Casimir inequalities for the spin-(1, ½) Heisenberg sawtooth chain

Each cell n ∈ ℤ has spins aₙ and bₙ of lengths 1 and ½ (ħ = 1), and

H = Σₙ [2 (aₙ·bₙ + bₙ·aₙ₊₁) − aₙ·aₙ₊₁].

Bound the ground-state energy per cell, e, in exact rationals by adding angular momenta.

Bounds and percentage ranges are rounded outwards (lower ends down, upper ends up). The gap and percentages come from the printed bounds.

Averaged over n, let x = ⟨aₙ·bₙ + bₙ·aₙ₊₁⟩/2 and y = ⟨aₙ·aₙ₊₁⟩, so that e = 4x − y. A block here is two groups of spins, with one coupling inside each and one between them. The pairs in a group of total length A add up to [A(A + 1) − Σs(s + 1)]/2, and groups of lengths A ≥ B have a scalar product in [−B(A + 1), AB]. A block's lowest level, averaged over its images under the lattice's symmetries, is a linear inequality on the means, and a linear program combines these.

Single bonds give x ≥ −1 and y ≤ 1, so e ≥ −4 − 1 = −5.

Blocks of three spins:
- b₁·(a₁ + a₂) ≥ −½×(2 + 1), so x ≥ −3/4 (the last optimum had −1).
Then e = 4x − y ≥ −3 − 1 = −4. An optimal point is x = −3/4, y = 1. Such blocks of four, five or six gain nothing in x and y alone.

All two-group blocks of up to six among seven consecutive spins (ordered a₁, b₁, a₂, …), with 9 unknowns, stay at −4.

From above, take products of blocks in which two groups at full length are coupled to their least total spin. The projection theorem gives the moments, and a bond between blocks has their product. Periods of 1, 2, 3 and 4 cells were searched.
- Single spins, repeated every cell: point a₁ up and b₁ down. Then x = −1/2 and y = 1, so e ≤ −3.
- Pairs: nothing lower was found.
- Up to five spins, repeated every two cells: couple a₁ + a₂ (spin 2) with b₁ to total spin 3/2, pointing up, so that, for example, ⟨a₁·b₁⟩ = −3/4, ⟨aᶻ₁⟩ = 9/10 and ⟨bᶻ₁⟩ = −3/10; point b₂ down. Then x = (−2×3/4 − 2×9/20)/4 = −3/5 and y = (1 + 81/100)/2 = 181/200, so e ≤ −661/200 = −3.305.

Numerically, locally translation-invariant density matrices on 9 spins certify e ≥ −3.805 (2 s for the best cluster tried), and a matrix-product state of bond dimension 32 certifies e ≤ −3.794 (0.4 s). The gap between the rational bounds −4 and −661/200 is 0.695, about 18% of |e| ≈ 3.794. By the numerical bounds, the rational lower bound's own error is 28 to 30% of that gap.

The matrix-product state has x = −0.721 and y = 0.909 (uncertified). Its excess over −4 is the sum of each inequality's slack times its multiplier:

inequality | slack | multiplier | product
x ≥ −3/4 | 0.029 | 4 | 0.116
y ≤ 1 | 0.091 | 1 | 0.091

These products, from the rounded means, add up to 0.207.